Weighted clusters for the spin-1/2 Heisenberg model on a five-coordinated tetragonal net, J = (1, 0.6)

Spins 1/2 sit on an infinite five-coordinated tetragonal net. Its 3D cell has four sites (A1 to A4), and A2(0,1,0) is A2 shifted by (0,1,0) cells. Each cell's ten bonds form two symmetry classes:
class 1, J₁ = 1: A1–A2, A1–A2(0,1,0), A1–A3, A1–A3(−1,0,0), A2–A4, A2–A4(−1,0,0), A3–A4(0,0,−2), A3–A4(0,1,−2) (making separate nets)
class 2, J₂ = 0.6: A1–A4(0,1,−1), A2–A3(−1,0,1) (making dimers)
H = Σ J Sᵢ·Sⱼ counts each bond once, with ħ = 1. Bound the ground-state energy per site, e.

Bounds are rounded outwards (lower ones down, upper ones up). Unless stated otherwise, gaps and percentages come from the printed numbers.

Let c₁, c₂ be the means of ⟨S·S⟩ over each class. Then e = 2c₁ + 0.3 c₂. Adding angular momenta shows 4c₁ ≥ −3/2 on a four-arm star (A1, A2, A3, A2(0,1,0), A3(−1,0,0)) and 4c₁ + c₂ ≥ −7/4 on a five-arm star (A1, A2, A3, A2(0,1,0), A3(−1,0,0), A4(0,1,−1)). Multiplying by 0.2 and 0.3 and summing gives e ≥ −0.8250.

Any state bounds e from above. These repeat a unit along the given cell vectors, perhaps with commuting or disjoint gates on top, so that interval arithmetic can evaluate them on the infinite lattice.
optimized unit | repeated by | e ≤
eight unentangled spins | (1,0,0) (0,1,0) (0,0,2) | −0.575 + 10⁻⁶
eight spins with 20 commuting gates exp(−iθSᶻSᶻ), one a bond, in local axes | (1,0,0) (0,1,0) (0,0,2) | −0.7056
one 16-site cluster | (1,1,0) (1,−1,0) (0,0,2) | −0.6464
one 16-site cluster joined by four 4-site gates | (1,1,0) (1,−1,0) (0,0,2) | −0.6928

For Anderson's cluster bound, spread one cell's total couplings, 8 for c₁ and 1.2 for c₂, over the matching terms in a cluster, to make an operator W. Averaged over its symmetry copies, ⟨W⟩ = 4e in the ground state, so e ≥ λ/4 for its lowest eigenvalue λ. The weights can be tuned, and other terms added with weights that cancel over equivalent places, since neither changes that average. These are six of 50 clusters tried with tuned weights, each the best trade-off of bound and simplicity in its size range, except IV, picked as a weaker contrast:
I, a class-1 bond with three of its eight neighbours: A1, A2, A3(−1,0,1), A3(−1,0,0), A2(0,1,0)
II, A1 with its five neighbours and two further sites: A1, A4(0,1,−1), A3, A2(0,1,0), A2, A3(−1,0,0), A2(0,0,−1), A3(−1,0,1)
III, a class-1 bond with its eight neighbours and one further site: A1, A2, A3(−1,0,1), A4(0,1,−1), A3(−1,0,0), A1(0,−1,0), A2(0,1,0), A3, A4, A4(−1,0,0), A3(0,0,1)
IV, a hexagon with six of its 18 neighbours: A1, A2, A3(−1,0,1), A4(−1,0,−1), A2(0,0,−1), A3(−1,0,0), A1(−1,−1,0), A4(0,1,−1), A1(−1,0,0), A1(0,−1,0), A4(0,0,−1), A4(−1,1,−1)
V, a class-1 bond with its eight neighbours and three further sites: A1, A2, A3(−1,0,1), A4(0,1,−1), A3(−1,0,0), A1(0,−1,0), A2(0,1,0), A3, A4, A4(−1,0,0), A3(0,0,1), A1(0,0,1), A4(0,1,0)
VI, a hexagon with six of its 18 neighbours and four further sites: A1, A2, A3(−1,0,1), A4(−1,0,−1), A2(0,0,−1), A3(−1,0,0), A1(−1,−1,0), A4(0,1,−1), A1(−1,0,0), A1(0,−1,0), A4(0,0,−1), A4(−1,1,−1), A2(−1,0,0), A3(0,0,1), A2(0,1,−1), A3(−1,−1,0)

The table has certified lower bounds on e, with the number of free weights in brackets. The gap is from a row's best bound to the best trial state's energy, relative to that energy's magnitude, 0.7056.
cluster | sites | bonds by class | equal weights | tuned weights | added pair terms | added four-site terms | gap | seconds
I | 5 | 3+1 | −0.9942 | −0.9841 (2) | none free | none free | 39% | <0.1
II | 8 | 4+3 | −0.8547 | −0.8129 (2) | −0.8105 (4) | none free | 15% | 0.1
III | 11 | 8+2 | −0.8959 | −0.8085 (8) | −0.7956 (33) | not run | 13% | 0.5
IV | 12 | 8+6 | −1.0203 | −0.9658 (3) | −0.9571 (7) | −0.9566 (10) | 36% | 0.6
V | 13 | 11+3 | −0.9100 | −0.8045 (12) | −0.7796 (53) | not run | 10% | 7
VI | 16 | 16+6 | −0.9392 | −0.9373 (5) | −0.9111 (14) | not run | 29% | 18
On V, tuned weights close 52% of the gap from −0.9100 and added pair terms 12%. The 11 sites of III beat the 12 of IV by 0.161.

Number the sites of V from 1 to 13. Each row's terms share its weight evenly.
for | terms | equal weight | mean in a ground state of that W | tuned weight
c₁ | 1–2 | 8/11 | −0.232 | 1.97
c₁ | 1–5 | 8/11 | −0.442 | 1.1
c₁ | 1–7 | 8/11 | −0.232 | 1.17
c₁ | 1–8 | 8/11 | −0.442 | 1.11
c₁ | 2–6 | 8/11 | −0.398 | 0.82
c₁ | 2–9 | 8/11 | −0.398 | 0.82
c₁ | 2–10 | 8/11 | −0.398 | 0.82
c₁ | 3–12 | 8/11 | −0.613 | 0.01
c₁ | 4–11 | 8/11 | −0.642 | 0.07
c₁ | 7–13 | 8/11 | −0.657 | 0.11
c₁ | 11–12 | 8/11 | −0.283 | 0
c₂ | 1–4 | 0.4 | −0.155 | 0.71
c₂ | 2–3 | 0.4 | −0.161 | 0.5
c₂ | 12–13 | 0.4 | −0.171 | −0.01
Equal weights let c₁ be −0.657 on 7–13 but −0.232 on the equivalent 1–2. Tuning gives these two terms the weights 0.11 and 2.0, and both means become −0.361 in a mixture of the tuned W's lowest states. For total Sᶻ = 1/2, 3/2, 5/2, 7/2, 9/2, W's lowest levels are −3.2181, −3.2181, −3.1355, −2.9979, −2.7624, and no other sector goes below the least of them. With these rounded weights, interval Cholesky factorization proves W ≥ −3.2182, so e ≥ −0.8046. The table's −0.8045 comes from a separate certificate, with the weights tuned to seven decimals.

That optimum still tells apart operators that the lattice makes equivalent. Added terms equalize the sets (a), (b) and (c) in turn, each the best of up to four tried, using eight of the 41 further free weights.
set | added terms | mean just before its turn | weight
(a) | S·S on 2–13 | −0.181 | 0.39
(a) | S·S on 3–4 | −0.312 | −0.08
(a) | S·S on 5–6 | −0.327 | −0.15
(a) | S·S on 6–8 | −0.327 | −0.16
(b) | S·S on 1–12 | −0.201 | 0.21
(b) | S·S on 3–5 | −0.346 | −0.1
(b) | S·S on 4–13 | −0.325 | −0.06
(b) | S·S on 8–11 | −0.235 | −0.05
(c) | S·S on 2–11 | −0.155 | 0.23
(c) | S·S on 3–7 | −0.304 | −0.12
(c) | S·S on 9–12 | −0.290 | −0.11
The 14 earlier weights are now 2.01, 0.72, 0.73, 0.72, 1.27, 1.25, 1.25, 0.01, 0, 0.04, 0, 0.38, 0.83, −0.01. With this rounding, W ≥ −3.1558, so e ≥ −0.7890, a gain of 0.0156. With unrounded weights, the three steps bring 51.3%, 24.3% and 24.4% of the gain. The table's −0.7796 comes from a separate certificate, with all 53 free weights tuned to seven decimals.

The best lower bound is the table's entry for V with added pair terms, whose certificate isn't printed. So −0.7796 ≤ e ≤ −0.7056, which is 0.1306 to 0.2046 below the unentangled state's −0.575. Quantum Monte Carlo on 1152 sites at temperature 1/40 gives an uncertified −0.7176 ± 0.0001, 84% of the way from the lower bound to the upper.
uncertified mean | optimum of cluster V | best trial state | difference × coefficient in e
c₁ | −0.3490 | −0.3145 | 0.0690
c₂ | −0.2717 | −0.2559 | 0.0047
The last column adds up to 0.0737, which differs from cluster V's gap of 0.0740 owing to rounding.

Retuning cluster V, without added terms, at other values of J₂ gives these bounds, beside its uncertified means:
J₂ | e ≥ | c₁ | c₂
0 | −0.7437 | −0.37 | −0.0003
0.2 | −0.7579 | −0.37 | −0.18
0.4 | −0.7789 | −0.37 | −0.23
0.8 | −0.8339 | −0.35 | −0.31
1 | −0.8670 | −0.35 | −0.35
1.4 | −0.9428 | −0.33 | −0.41
Used as a trial state at another J₂, the original ground state has energy e + (0.5 c₂)(J₂ − 0.6), which can't be below that row's bound. Since e ≤ −0.7056, J₂ = 1.4 gives c₂ ≥ (−0.9428 + 0.7056)/0.4 ≥ −0.593 and J₂ = 0 gives c₂ ≤ (−0.7437 + 0.7056)/(−0.3) ≤ 0.127.